Two-electron density-matrix bounds for quintet WH⁺ at 2.5 Å, (6e, 7o)

The bond is stretched from 1.70 to 2.5 Å. H is the Coulomb Hamiltonian of 6 electrons in the 7 natural orbitals of a ⁵B₁ CASSCF/def2-SVP (core potential on W) solution, with 4 inner orbitals (2 a₁, 1 b₁, 1 b₂) kept full. This finite model is defined by its integrals in double precision, and its lower bounds say nothing about the continuum.

Orbitals (C2v labels; main atomic weights; outer means beyond the valence shells):
1 (a₁): σ; H 1s 52%, W 6s 29%
2 (a₁): on W; W 5d 87%, W 6s 12%
3 (b₂): W 5dπ
4 (a₂): W 5dδ
5 (a₁): on W; W 5d 79%, W 6s 20%
6 (a₁): σ*; H 1s 47%, W 6s 36%
7 (b₁): partly outer W dπ

The determinant Φ with occupations |2111100⟩ and unpaired spins up lies at −66.5456 hartree. E is H's lowest quintet eigenvalue, in millihartree (mEh) from there, and −E will be called the correlation energy. How closely does each positivity condition bound E, and what does it forbid?

Energy bounds are rounded outwards (lower ones down, upper ones up). The gaps and percentages that follow come from the printed numbers, and are rounded up where marked ≤ and down where marked ≥.

⟨H⟩ is linear in the one- and two-electron density matrices (the moments), so its minimum under conditions that every state obeys is a lower bound, here certified in interval arithmetic. The minimizing moments are called the optimum. With annihilators a, occupations n = a†a and their total N, ⟨B†B⟩ ≥ 0 for any linear combination B of monomials aa (D), a†a† (Q) or a†a (G). For aaa (T1), the three-electron terms cancel in ⟨B†B + BB†⟩ ≥ 0. With S_z = S = 2, the sum rules are ⟨X(N↑ − 5)⟩ = ⟨X(N↓ − 1)⟩ = ⟨XS₊⟩ = 0 for X = 1 or a†a. They fix 10 ↑↑, 5 ↑↓ and 0 ↓↓ electron pairs, and 1, 12 and 15 hole pairs. The 513 distinct moments fill blocks of these sizes.
operators | A₁ | A₂ | B₁ | B₂
D, Q, ΔS_z = 0 | 19 | 10 | 10 | 10
D, Q, ΔS_z = ±1 | 6 | 5 | 5 | 5
G, ΔS_z = 0 | 38 | 20 | 20 | 20
G, ΔS_z = ±1 | 19 | 10 | 10 | 10
T1, ΔS_z = ±1/2 | 39 | 36 | 36 | 36
T1, ΔS_z = ±3/2 | 5 | 10 | 10 | 10

H couples Φ by V = 34 mEh to a function with occupations |1111110⟩ that lies Δ = 81 above it, so those two alone reach about Δ/2 − √(V² + Δ²/4) = −12. Full CI (35 ⁵B₁ functions) gives a state Ψ with the leading weights |2111100⟩ 0.770, |1111110⟩ 0.120, |0111120⟩ 0.107, |0111102⟩ 0.00080, |1111020⟩ 0.00051, |1211010⟩ 0.00037 and occupations 1.662, 1.000, 1.000, 1.000, 0.999, 0.337, 0.002. Ψ proves E ≤ −67.6537 and is numerically exact, so a lower bound's gap to that is its own slack. Among cheaper upper bounds, CISD (23 functions) gives −67.6477, with excitations counted by orbital occupations.

In the ladder, Pauli caps each spin orbital at one electron. An eigenvalue is the least value of a condition's mean square over B with coefficients of norm 1, and the last column has those below −10⁻⁵ of the next two conditions, at each optimum.
conditions | E ≥ | gap | gap over −E | seconds | eigenvalues
D | −988 | 920.3463 | 1360% | 0.1 | Q −2.0, G −7.3
D+Pauli | −454 | 386.3463 | 571% | 0.1 | Q −1.0, G −2.6
DQ | −82.82 | 15.1663 | 22% | 0.2 | G −0.35, T1 −0.23
DG | −67.6550 | 0.0013 | 0.0019% | 0.3 | Q −0.00001, T1 −0.00004
DQG | −67.6540 | 0.0003 | 0.00044% | 0.3 | T1 −0.00001
DQG+T1 | −67.6538 | 0.0001 | ≤ 0.00015% | 0.5 | –

D alone lets orbital 1 [σ] hold 2.24 electrons, and Pauli closes 58% of the D gap.

The D+Pauli optimum violates Q, for example on orbitals 3 [W 5dπ] and 4 [W 5dδ]. For B = a†₃↑a†₄↑, B†B = (1−n₃↑)(1−n₄↑) = 1 − n₃↑ − n₄↑ + n₃↑n₄↑ has the rounded mean 0.000 in Ψ, but −1.000 in that optimum. In all, Q closes 96% of the D+Pauli gap. Imposing this inequality alone gives E ≥ −449, or 1.3% of the gain from Q. All of Q on these 2 orbitals gives E ≥ −449, or 1.3% of that gain.

The DQ optimum violates G, for example on orbitals 1 [σ] and 4 [W 5dδ]. For B = a†₄↑a₁↓, B†B = n₁↓(1−n₄↑) = n₁↓ − n₁↓n₄↑ has the rounded mean 0.000 in Ψ, but −0.187 in that optimum. In all, G closes 99.998% of the DQ gap. Imposing this inequality alone gives E ≥ −82.55, or 1.8% of the gain from G. All of G on these 2 orbitals gives E ≥ −81.89, or 6.1% of that gain.

The optima's moments, here and above, are uncertified. In this selection, n with no arrow counts both spins, and S is an orbital's spin.
rounded mean of | Ψ | DQG+T1 | DQG | DQ
n₁ | 1.662 | 1.662 | 1.662 | 1.139
n₂ | 1.000 | 1.000 | 1.000 | 1.000
n₃ | 1.000 | 1.000 | 1.000 | 0.996
n₄ | 1.000 | 1.000 | 1.000 | 1.000
n₅ | 0.999 | 0.999 | 0.999 | 0.994
n₆ | 0.337 | 0.337 | 0.337 | 0.846
n₇ | 0.002 | 0.002 | 0.002 | 0.026
a†₆↑a†₆↓a₁↓a₁↑ | −0.287 | −0.287 | −0.287 | −0.039
a†₇↑a†₇↓a₁↓a₁↑ | −0.025 | −0.025 | −0.025 | −0.018
a†₇↑a†₇↓a₆↓a₆↑ | 0.009 | 0.009 | 0.009 | 0.002
S₂·S₃ | 0.250 | 0.250 | 0.250 | 0.061
S₃·S₄ | 0.250 | 0.250 | 0.250 | 0.197

So −67.6538 ≤ E ≤ −67.6537. CISD provably holds at least 67.6477/67.6540 ≥ 99.9% of the correlation energy by DQG, and 67.6477/67.6538 ≥ 99.9% by DQG+T1.